Casimir bounds for Mn₁₀ as a three-armed dendrimer

All 10 sites are Mn²⁺ (s = 5/2). H = Σ J Sᵢ·Sⱼ over 9 bonds (model values, cm⁻¹):
J = 4 on 2–5, 2–6, 3–7, 3–8, 4–9, 4–10
J = 1 on 1–2, 1–3, 1–4
Bound E₀, the lowest of its 6.0×10⁷ energies, by splitting H into solvable pieces.

Bounds are rounded outwards (lower ones down, upper ones up). Gaps, the slack and its shares come from the printed numbers.

If H is a sum of pieces, E₀ is at least the sum of their lowest eigenvalues. S(A) sums the spins on the sites A, so S(A)² = Σ s(s+1) + 2Σ Sᵢ·Sⱼ. Two such spins of sizes a and b, coupled to c (written a ⊗ b → c), have S(A)·S(B) = [c(c+1) − a(a+1) − b(b+1)]/2. Images are under the 48 symmetries generated by (9 10), (7 8), (3 4)(7 9)(8 10), (5 6) and (2 3)(5 7)(6 8).

Minimizing each bond, E₀ ≥ −3×(5/2)×(5/2 + 1) − 6×4×(5/2)×(5/2 + 1) = −236.25. That would need S₁·S(2,3,4) = −3×8.75 = −26.25, below its minimum −21.25.

A star is a site with some of its neighbours. A linear program shares the couplings among stars:
  S₂·S(1,5,6) ≥ −(5/2)×(15/2 + 1) = −21.25; likewise S₃·S(1,7,8) and S₄·S(1,9,10)
  3 S₂·S(5,6) ≥ −3×(5/2)×(5 + 1) = −45; likewise S₃·S(7,8) and S₄·S(9,10)
Pairs in several pieces get their full J: 3 + 1 = 4 on 2–5 (and pairs equivalent by symmetry). So E₀ ≥ −3×21.25 − 3×45 = −198.75.

Any state's mean energy bounds E₀ from above. A collinear state with 2, 3, 4 down satisfies every bond and gives −6×25 − 3×6.25 = −168.75. In a coupled state Sᵢ acts as gᵢS(A) (projection theorem), with g = 1 at first. Joining A to B adds the energy K times the product S(A)·S(B), where K = Σ J gᵢgⱼ over the bonds between them:
  Align S(5,6) to 5: g = 1/2.
  Align S(7,8) to 5: g = 1/2.
  Align S(9,10) to 5: g = 1/2.
  S₃ with S(7,8), 5/2 ⊗ 5 → 5/2: product (8.75 − 8.75 − 30)/2 = −15, K = 2×4×(1/2) = 4, energy −60; g scales by (8.75 − 15)/8.75 = −5/7 and 12/7.
  S₂ with S(5,6), 5/2 ⊗ 5 → 5/2: product (8.75 − 8.75 − 30)/2 = −15, K = 2×4×(1/2) = 4, energy −60; g scales by (8.75 − 15)/8.75 = −5/7 and 12/7.
  S(2,5,6) with S(3,7,8), 5/2 ⊗ 5/2 → 5: product (30 − 8.75 − 8.75)/2 = 6.25, K = 0, energy 0; g scales by 1/2 and 1/2.
  S₄ with S(9,10), 5/2 ⊗ 5 → 5/2: product (8.75 − 8.75 − 30)/2 = −15, K = 2×4×(1/2) = 4, energy −60; g scales by (8.75 − 15)/8.75 = −5/7 and 12/7.
  S₁ with S(4,9,10), 5/2 ⊗ 5/2 → 5: product (30 − 8.75 − 8.75)/2 = 6.25, K = 1×(−5/7) = −5/7, energy −125/28; g scales by 1/2 and 1/2.
  S(1,4,9,10) with S(2,3,5,6,7,8), 5 ⊗ 5 → 10: product (110 − 30 − 30)/2 = 25, K = 2×1×(−5/14)×(1/2) = −5/14, energy −125/14.
So E₀ ≤ −3×60 − 125/28 − 125/14 = −5415/28, with S = 10.

method | certified E₀ | relative gap to −195.468
9 bonds | ≥ −236.25 | 21%
+ 16 stars | ≥ −198.75 | 1.7%
+ mixtures of S(A)², S(B)², S(A)·S(B) (0.1 s) | ≥ −198.75 | 1.7%
SDP, ⟨O†O⟩ ≥ 0 for O linear in the spins (7 moments, <0.1 s) | ≥ −236.26 | 21%
SDP, O quadratic (86 moments, <0.1 s) | ≥ −195.525 | 0.029%
collinear | ≤ −168.75 | 14%
coupled | ≤ −193.39 | 1.1%
matrix-product state (80 multiplets kept, S = 10, 1 s) | ≤ −195.468 | 0

Uncertified ⟨Sᵢ·Sⱼ⟩, averaged over images, in the matrix-product state (coupled state in brackets): −5.65 (−4.46) on 1–2, −7.44 (−7.50) on 2–5. The last split's slack, −195.468 + 198.75 = 3.282, divides among its pieces by how far their means in that state (from unrounded correlations) exceed their minima:
piece | mean | minimum | share with images
S₂·S(1,5,6) | −20.524 | −21.25 | 66%
3 S₂·S(5,6) | −44.632 | −45 | 34%